A strict-correlation bound on the ground state of four electrons hopping on 9 sites of a honeycomb lattice

A finite lattice model has four spin-½ electrons, at most two per site. Along two unit vectors at 60°, the sites are A (2,0), B (0,1), C (1,1), D (1,2), E (2,2), F (0,3), G (0,4), H (1,4), J (1,5):

     A
  B C
     D E
    F
     G H
        J

The Coulomb pair energy 36/r is rounded to w = 36, 21, 18, 14, 12, 10, 10, 9, 8 at squared distances r² = 1, 3, 4, 7, 9, 12, 13, 16, 21. A pair on one site has w = 50. An attraction −w to D (−50 on the site itself) gives the rounded site energies v = A −21, B −21, C −36, D −50, E −36, F −36, G −21, H −18, J −12. With n_i counting the particles on site i, the Hamiltonian is Ĥ = T + Σ v_i n_i + W, where W is the total repulsion and T hops with amplitude −t = −10 along the bonds AC, BC, CD, DE, DF, FG, GH, HJ. E₀ is its lowest eigenvalue.

Bounds are rounded outwards (lower ones down, upper ones up). Gaps come from the printed numbers.

The pair energies are
   A  B  C  D  E  F  G  H  J
A 50 21 36 21 18 14 10 10  8
B    50 36 21 14 18 12 10  8
C       50 36 21 21 14 12  9
D          50 36 36 21 18 12
E             50 21 18 21 14
F                50 36 21 14
G                   50 36 21
H                      50 36
J                         50

Upper bounds. Without hopping, the best configuration (list of occupied sites) is CEFJ, with repulsion 21 + 21 + 9 + 21 + 14 + 14 = 100 and site energy −120, so E₀ ≤ −20. A trial vector from diagonalizing 1296 states of least |S_z| gives E₀ ≤ −64.98, with ⟨n⟩ = A 0.31, B 0.27, C 0.56, D 0.77, E 0.39, F 0.53, G 0.23, H 0.36, J 0.59 (rounding makes them total 4.01). Gaps are relative to the 44.98 that hopping gains.

Lower bounds. For any potential u, Ĥ = (T + Σ (v_i + u_i) n_i) + (W − Σ u_i n_i). The first part describes free fermions, and is at least the sum of its lowest filled levels, which are rounded down here. The second is classical, and is at least its minimum over the 414 configurations.
1. Take u = 0. The filled levels sum to −2·62.54 − 2·43.50 = −212.08. The classical minimum is 80, at ABGJ. So E₀ ≥ −132.08 (gap 149%).
2. Take u = −v, which leaves bare hopping. The filled levels sum to −2·20.84 − 2·15.72 = −73.12. The classical minimum is 100 − 120 = −20, at CEFJ. So E₀ ≥ −93.12 (gap 63%).
3. Take the mean field of the trial occupations, Σ_{j≠i} w_ij ⟨n_j⟩ + 25⟨n_i⟩, rounded and shifted: u = (11, 12, 31, 39, 26, 30, 24, 20, 0). The filled levels sum to −2·28.88 − 2·19.78 = −97.32. The classical minimum is 117 − 107 = 10, at CEFH. So E₀ ≥ −87.32 (gap 50%).
4. Maximize over u, which is Kohn–Sham theory with the strictly correlated functional, and round: u = (11, 12, 31, 45, 22, 31, 21, 17, 0). The filled levels sum to −2·27.27 − 2·20.54 = −95.62. The classical minimum is 101 − 85 = 16, at ABDH (tied with ADFH, ADGJ, CDGJ, CEFH and CEFJ). So E₀ ≥ −79.62 (gap 33%).

Before u is rounded, mixtures of the free ground states and of the classical minima share one density, A 0.33, B 0.30, C 0.67, D 0.62, E 0.38, F 0.38, G 0.32, H 0.43, J 0.57 (uncertified). The determinant of the filled levels is itself a trial state, with energy at most −54.2. The gap of 14.64 has two sources: the trial vector lies 4.68 above step 4's sum of levels and 9.96 above its classical minimum. Eight of the vector's likeliest configurations are
configuration | repulsion W | Σu | W − Σu above its minimum | probability
CDFJ | 36 + 21 + 9 + 36 + 12 + 14 = 128 | 107 | 5 | 0.061
CEFJ | 21 + 21 + 9 + 21 + 14 + 14 = 100 | 84 | 0 | 0.055
ADFJ | 21 + 14 + 8 + 36 + 12 + 14 = 105 | 87 | 2 | 0.044
CDFH | 36 + 21 + 12 + 36 + 18 + 21 = 144 | 124 | 4 | 0.033
BDFJ | 21 + 18 + 8 + 36 + 12 + 14 = 109 | 88 | 5 | 0.032
CEFH | 21 + 21 + 12 + 21 + 21 + 21 = 117 | 101 | 0 | 0.029
CDGJ | 36 + 14 + 9 + 21 + 12 + 21 = 113 | 97 | 0 | 0.029
CDEJ | 36 + 21 + 9 + 36 + 12 + 14 = 128 | 98 | 14 | 0.026

Changing the hopping, with u optimized anew and each gap relative to that hopping's gain:
t | E₀ ≥, with u = 0 | E₀ ≥, best u | E₀ ≤ | gap
1 | −92.7 | −22.68 | −20.83 | 223%
2 | −94.5 | −27.97 | −23.12 | 155%
8 | −120.7 | −65.99 | −52.63 | 41%
10 | −132.1 | −79.62 | −64.98 | 33%
20 | −196.2 | −150.23 | −132.43 | 16%
80 | −626.2 | −584.97 | −566.36 | 3.4%